Zero-point energy of ⁶³Cu³²S from local energies

The ²Π state of ⁶³Cu³²S, not rotating and with electron spin ignored, is modelled in cm⁻¹ on the whole line by

H = −1.558 d²/dx² + V, V = 22900y² − 1000y³ + 3400y⁴, y = 1 − e⁻ˣ < 1.

Here x = 1.4(r − 2.103) for a bond length r in Å, and the reduced mass 21.201 u gives the kinetic coefficient K = 1.558. V was fitted to CCSD(T)/def2-TZVPP energies from 1.87 to 2.46 Å (rms error 1 cm⁻¹ about its unrounded minimum) and made to keep a single well outside that range; the rounded numbers define H.

Enclose the lowest eigenvalue E₀, and test the spectroscopic formulas for ⁶³Cu³²S against it. All claims are about this model, not about experiment.

Bounds, including any figure marked "at least", are rounded outwards (lower ones down, upper ones up). Slacks and percentages come from the printed numbers.

Expanding, V = 22900(x² − 1.044x³ + 0.7973x⁴ + …). Perturbation theory then gives levels Y₀₀ + ωₑ(v + ½) − ωₑxₑ(v + ½)², with ωₑ = 2√(1.558·22900) = 377.773477, ωₑxₑ = 1.318645 and Dunham's constant Y₀₀ = 0.094599.

A Morse curve D(y − η)² has levels (2v + 1)√(KD)(1 − η) − K(v + ½)². With D = 22850 and η = 7.6×10⁻⁵, V minus that curve is about −0.000132 + 3.473y + 50y² − 1000y³ + 3400y⁴, which is at least −0.042 (lowest at y = −0.021). So

E₀ ≥ √(1.558·22850)·0.999924 − 1.558/4 − 0.042 ≥ 188.23.

For A = d/dx + W(y), H = K A†A + U with U = V − KW² + K(1 − y)dW/dy, so E₀ ≥ min U. A linear W repeats the Morse comparison. A term wy² in W would cancel the −1000y³ at w ≈ −2.65, and keeps U bounded below for |w| < √(3400/1.558) = 46.7. Take

W = −0.5218 + 121.32y − 2.64y²,
U ≈ 188.592 + 0.01488y − 27.56y² − 1.993y³ + 3389y⁴.

U has minima 188.536 at y = −0.064 and 188.537 at y = 0.064, so E₀ ≥ 188.53. That removes 71% of the Morse bound's slack. It is still 0.12 under the best upper bound below, 188.6507412. In an uncertified grid solution the discarded K⟨A†A⟩ accounts for 0.00019 cm⁻¹, and the rest is the mean of U above the bound.

From above, take φ = exp(−120.97x − 121.5e⁻ˣ). Integrating by parts, 243⟨yⁿ⁺¹⟩ = (1.06 − n)⟨yⁿ⟩ + n⟨yⁿ⁻¹⟩, so ⟨y⟩ = 0.004362, ⟨y²⟩ = 0.0041163034, ⟨y³⟩ = 1.9979×10⁻⁵ and ⟨y⁴⟩ = 5.06591×10⁻⁵. The kinetic energy is 1.558·120.97/2, and

E₀ ≤ ⟨H⟩ ≈ 94.235630 + 94.263348 − 0.019979 + 0.172241, at most 188.65124.

The local energy Hφ/φ ≈ 188.859 + 11.36y − 99.59y² − 1000y³ + 3400y⁴ has variance σ² = 0.60268. Also V ≥ 22900(y − 0.0003)² − 1, which puts E₁ above 561.9. Temple's inequality, E₀ ≥ ⟨H⟩ − σ²/(E₁ − ⟨H⟩), then lowers ⟨H⟩ by 0.60268/(561.9 − 188.65124) ≈ 0.001615, to E₀ ≥ 188.64962.

Now multiply φ by a polynomial F(y). Any positive ψ gives Barta's bound E₀ ≥ min Hψ/ψ, which is the factorization with W = −ψ′/ψ; a linear program chooses F for it. Temple's bound uses the F of lowest energy (Ritz's). Each slack is the distance below 188.6507412, relative to the anharmonic shift |E₀ − ωₑ/2| = 0.236.

degree ≤ | Barta | slack | Temple | slack | Ritz (upper) | time
0 | 183.03 | 2380% | 188.64962 | 0.48% | 188.65124 | 200 ms
2 | 188.11 | 229% | 188.6496 | 0.48% | 188.65122 | 400 ms
4 | 188.550 | 43% | 188.6507390 | 0.00093% | 188.6507417 | 500 ms
6 | 188.6495 | 0.53% | 188.6507411 | 4.2×10⁻⁵% | 188.6507412 | 700 ms
8 | 188.650649 | 0.039% | 188.6507411 | 4.2×10⁻⁵% | 188.6507412 | 1.1 s

Barta's certificate for degree ≤ 4 is F = 1 − 0.0082y + 0.084y² + 0.94y³ + 0.41y⁴. Its local energy dips to 188.551 at y = −0.064 and 188.552 at y = 0.063, while φ has an rms width of 0.064 in y. Sturm's theorem shows that neither F nor (H − 188.55)(Fφ)/φ has a root with y ≤ 1.

Barta's bound passes Temple's for φ alone at degree 8. For ⁶³Cu³²S the best enclosure is 188.6507411 ≤ E₀ ≤ 188.6507412 cm⁻¹. Hence ωₑ/2 = 188.887 is too high by at least 0.23, ωₑ/2 − ωₑxₑ/4 = 188.5571 is too low by at least 0.093 and ωₑ/2 − ωₑxₑ/4 + Y₀₀ = 188.651676 is too high by at least 0.00093.

Gaps and ratios use the printed bounds unless stated. Intermediate decimals and uncertified values are each rounded from full precision. The final lower bound is the table's at degree 6, and the worked certificates are lower rungs.